A lower bound from overlapping impurity models for a 12-site piece of the triangular lattice in the attractive Hubbard model

The sites, with one orbital each, lie on a triangular grid:

 1   2   3
       4   5   6   7
             8   9  10
              11  12

The 20 nearest-neighbour bonds are 1–2–…–7, 8–9–10, 11–12, 2–4, 3–5, 5–8, 6–8, 6–9, 7–9, 7–10, 8–11, 9–11, 9–12 and 10–12. The Hamiltonian is H = −Σ tᵢⱼhᵢⱼ + U Σ nᵢ↑nᵢ↓, where hᵢⱼ = Σσ (c†ᵢσ cⱼσ + h.c.) hops along a bond. The hopping tᵢⱼ is 0.3 on 6–7 and 8–11, and 1 on the other bonds, with U = −2.

We bound E₀, the lowest energy of this finite lattice model with eight electrons, by writing H as small impurity models plus free electrons.

Bounds are rounded outwards (lower ones down, upper ones up, after a tiny safety margin that can shift even round values). Gaps and their percentages come from the printed numbers.

The one-electron levels are −3.535, −2.711, −1.551, −0.658, −0.491, 0.496, 0.937, 1 (twice), 1.658, 1.662 and 2.192, so eight free electrons close a shell below a gap of 0.167. The best determinant found gives −19.831 and a Lanczos vector of spin 0 over 245,025 determinants gives E₀ ≤ −20.387. The difference, 0.556, serves as the correlation energy.

Let P be the spin-summed density matrix of free electrons at a temperature τ. For τ = 0.3, the best of seven tried for single sites, the chemical potential is −0.58 and the occupations, each rounded from its full value, are over 1.99 (×2), 1.92, 1.13, 0.86, 0.05, 0.01 (×3) and under 0.01 (×3). In P, site i is tied to just one other orbital, its bath fᵢ ∝ Σ Pᵢⱼcⱼ over j ≠ i. Since −2n↑n↓ = −(n − 1)² − (n − 1), we take from H, for each site, the two-orbital piece −(nᵢ − 1)² − vΣσ(c†ᵢσfᵢσ + h.c.) + a(nᵢ − 1) + b(Σσ f†ᵢσfᵢσ − 1), with fᵢ normalized. What remains has no interaction, and the lowest energies of all the parts add up to a lower bound, although the fᵢ overlap. A piece's lowest energy is taken over all electron numbers. Below, fᵢ is row i of 100P, rounded and without its smallest entries, for the first of the equivalent sites; v, a and b are tuned; and the slack is the piece's mean in the symmetry-averaged trial state less its bound.

sites | fᵢ ∝ | v | a | b | energy ≥ | slack
1 | 54c₂ − 15c₅ + 7c₃ + 7c₄ − 4c₆ − 4c₈ + 4c₉ | 0.28 | 0.18 | 0.1 | −1.2801 | 0.029
2 | 54c₁ + 47c₃ + 47c₄ − 15c₆ − 15c₈ + 7c₁₀ + 7c₁₂ + 6c₅ + 3c₇ − 3c₉ + 3c₁₁ | 0.45 | 0.01 | −0.02 | −1.5309 | 0.112
3, 4 | 61c₄ + 47c₂ + 40c₅ + 7c₁ − 7c₉ − 3c₆ − 3c₈ + 3c₁₀ + 3c₁₂ | 0.62 | 0.5 | 0.25 | −1.8859 | 0.030
5 | 47c₆ + 47c₈ + 40c₃ + 40c₄ − 15c₁ − 15c₁₀ − 15c₁₂ + 7c₉ + 6c₂ − 6c₇ − 6c₁₁ | 0.58 | 0.05 | −0.06 | −1.7742 | 0.077
6, 8 | 63c₈ + 47c₅ + 33c₉ − 15c₂ − 14c₁₂ + 12c₇ − 6c₁₀ − 4c₁ − 3c₃ − 3c₄ − 3c₁₁ | 0.65 | 0.34 | 0.13 | −1.9254 | 0.036
7, 11 | 56c₁₀ + 37c₉ − 16c₁₁ + 12c₆ + 7c₁₂ − 6c₅ + 3c₂ − 3c₈ | 0.36 | 0.23 | 0.15 | −1.3896 | 0.111
9 | 43c₁₀ + 43c₁₂ + 37c₇ + 37c₁₁ + 33c₆ + 33c₈ − 7c₃ − 7c₄ + 7c₅ + 4c₁ − 3c₂ | 0.97 | −0.06 | −0.45 | −2.5647 | 0.056
10, 12 | 56c₇ + 43c₉ + 37c₁₂ − 15c₅ − 14c₈ + 7c₂ + 7c₁₁ − 6c₆ + 3c₃ + 3c₄ | 0.41 | 0.28 | 0.2 | −1.4801 | 0.093

The 12 pieces add up to at least −20.5119. H's one-body matrix less theirs has eigenvalues e = −1.9176, −1.5102, −0.4967, −0.4927, −0.4882, −0.4854, −0.4363, −0.3413, −0.0409, 0.5900, 0.6358 and 1.0736, and the remainder is Σ e(n − 1) over those orbitals, plus (U/2)(8 − 12) = 4. With 8 electrons Σ e(n − 1) is at least −4.925, so E₀ ≥ 4 − 4.925 − 20.5119 = −21.4369. The 12 pieces' slacks add up to 0.814, which is 78% of the 1.0499 between this and the upper bound. The pieces take so much hopping that the gap at the Fermi level shrinks from 0.167 to almost nothing in the remainder.

With P unrounded, τ sets how far the baths reach. A piece can also be a bond with its baths (orthogonalized to it and each other), any one-body terms and tuned shares of U. Each bound is found and verified in about 0.2 s for sites and 1.4 s for bonds, and gaps are shares of the correlation energy.

τ | neighbours' share of Σ Pᵢⱼ², i ≠ j | E₀ ≥ from 12 sites | gap | E₀ ≥ from 20 bonds | gap
0.1 | 92% | −21.524 | 204% | −20.772 | 69%
0.2 | 93% | −21.412 | 184% | −20.808 | 76%
0.3 | 94% | −21.390 | 180% | −20.807 | 76%
0.5 | 96% | −21.462 | 193% | −20.790 | 72%
0.7 | 98% | −21.595 | 217% | −20.785 | 72%
1 | 99% | −21.748 | 245% | −20.807 | 76%
2 | 99.5% | −21.918 | 275% | −20.877 | 88%

Without baths, the bounds and gaps are −24.909 (813%) for sites, −23.121 (492%) for bonds, −22.129 (313%) for triples and −21.446 (190%) for connected sets of four. At best, −20.772 ≤ E₀ ≤ −20.387. At other U, the best of those temperatures give:

U | best determinant | E₀ ≤ | τ | E₀ ≥ from sites | gap | τ | E₀ ≥ from bonds | gap
−0.5 | −17.6309 | −17.6651 | 0.1 | −17.8884 | 653% | 0.1 | −17.7189 | 157%
−1 | −18.358 | −18.496 | 0.1 | −18.996 | 362% | 0.1 | −18.643 | 107%
−4 | −23.327 | −25.063 | 0.5 | −26.889 | 105% | 1 | −25.781 | 41%
−8 | −35.515 | −37.285 | 2 | −39.448 | 122% | 2 | −38.116 | 47%